The transverse-field Ising model on a triangulated polyhedron with 15 vertices, at Γ = 1

With Pauli matrices on 15 sites, H = C − Γ Σ Xᵢ and C = Σ J ZᵢZⱼ over 39 bonds:
J = 1 on the path 1–2–…–15, 1–3, 1–5, 1–6, 2–4, 2–5, 3–6, 4–6, 4–7, 4–8, 5–8, 5–9, 6–9, 7–9, 7–13, 7–14, 8–10, 8–14, 9–13, 10–12, 10–13, 10–14, 11–14, 11–15, 12–15, 13–15
Bound the lowest energy E₀.

Bounds are rounded outwards (lower ones down, upper ones up), and the values g(b) are rounded down before they are summed. Errors come from the printed bounds.

C is least, −13, in 486 configurations, such as {2,6,8,11,13} down, which frustrates 1–3, 1–5, 3–4, 4–5, 4–7, 5–9, 7–9, 7–14, 9–10, 10–12, 10–14, 12–15, 14–15. So −13 − 15×1 = −28 ≤ E₀ ≤ −15, the energy with every X = 1. Give each site half of its bonds' energy, of size at most ½Σ|J|. Xᵢ anticommutes with that, so E₀ ≥ −6×√(1² + 2²) − 9×√(1² + 3²) ≥ −41.877. That ignores frustration. Sharing out only 0.15C, and bounding the rest by C's minimum, E₀ ≥ −0.85×13 − 6×√(1² + 0.3²) − 9×√(1² + 0.45²) ≥ −27.184.

No off-diagonal element is positive, so E₀ ≥ min Hψ/ψ over configurations, for any ψ > 0 (Barta). Take ψ = r^(C/2) with r = 0.764. If flipping site i raises C by 2bᵢ, then Hψ/ψ = Σ g(bᵢ) with g(b) = −b/2 − 0.764ᵇ, which is at least −3.199 at b = 6, −2.341 at 4, −1.584 at 2, −1 at 0, −0.714 at −2, −0.936 at −4, −2.029 at −6. The worst configuration at each value of C:
C | configurations | down spins of the worst | Hψ/ψ
−13 | 486 | {2,6,8,11,13} | 3g(6) + 2g(4) + 10g(0) ≥ −24.279
−9 | 3038 | {3,5,7,10,11} | 2g(6) + 2g(4) + g(2) + 8g(0) + 2g(−2) ≥ −22.092
−5 | 7374 | {3,5,7,10} | 3g(6) + g(4) + 6g(0) + 4g(−2) + g(−4) ≥ −21.73
−1 | 9180 | {2,6,8,11} | 2g(6) + 2g(4) + 4g(0) + 6g(−2) + g(−6) ≥ −21.393
3 | 6668 | {3,5,10,11} | g(6) + 2g(4) + g(2) + 3g(0) + 6g(−2) + g(−4) + g(−6) ≥ −19.714
7 | 3366 | {3,5,7} | 2g(6) + g(4) + 4g(0) + 2g(−2) + 5g(−4) + g(−6) ≥ −20.876
11 | 1548 | {1,4,11} | g(6) + 2g(4) + 2g(0) + 4g(−2) + 4g(−4) + 2g(−6) ≥ −20.539
15 | 696 | {1,4,5} | g(4) + 3g(2) + 2g(0) + g(−2) + 5g(−4) + 3g(−6) ≥ −20.574
19 | 270 | {1,4} | g(6) + g(4) + 2g(0) + 2g(−2) + 5g(−4) + 4g(−6) ≥ −21.764
23 | 90 | {1,11} | 2g(4) + 4g(−2) + 4g(−4) + 5g(−6) ≥ −21.427
27 | 38 | {1,2} | 2g(2) + g(0) + g(−2) + 5g(−4) + 6g(−6) ≥ −21.736
31 | 12 | {1} | g(4) + 2g(−2) + 5g(−4) + 7g(−6) ≥ −22.652
39 | 2 | {} | 6g(−4) + 9g(−6) ≥ −23.877
So Barta's bound is E₀ ≥ −24.279.

The eigenvector certifies −21.35225 ≤ E₀ ≤ −21.35224. It has mean X ≈ 0.71, and weight ≈ 0.61 on the 486 minima of C. Optimized Barta and Rayleigh bounds, with sizes counted after symmetry, and errors from that upper end relative to the 6.35224 that it gains below −15:
  log ψ ∝ C (1 parameter): −24.271 (46%) and −20.897 (7.2%)
  a weight per bond (5 parameters): −24.188 (45%) and −20.909 (7.0%)
  + ZᵢZⱼ at distance 2 (11 parameters): −22.162 (13%) and −21.289 (1.0%)
  + all ZᵢZⱼ (15 parameters): −22.084 (12%) and −21.304 (0.76%)
  + any function of each bᵢ (25 parameters, 0.3 s): −21.578 (3.6%) and −21.338 (0.22%)
Minimizing ⟨H⟩ subject only to ⟨O†O⟩ ≥ 0 needs no enumeration. It gives −23.411 (32%; 48 moments) with O spanned by 1 and single Paulis, −22.977 (26%; 149 moments) with bond ZZ too and −21.503 (2.4%; 1254 moments, 3 s) with all bond strings.

The two simple lower bounds at other fields, each retuned, with wC shared out among the sites and the rest bounded by C's minimum:
Γ | w | anticommutation ≥ | r | Barta ≥ | E₀ ≤
0.25 | 0.05 | −16.59 | 0.61 | −15.61 | −14.66
3 | 0.4 | −55.51 | 0.8773 | −50.66 | −47.58
10 | 1 | −155.16 | 0.9545 | −152.30 | −150.88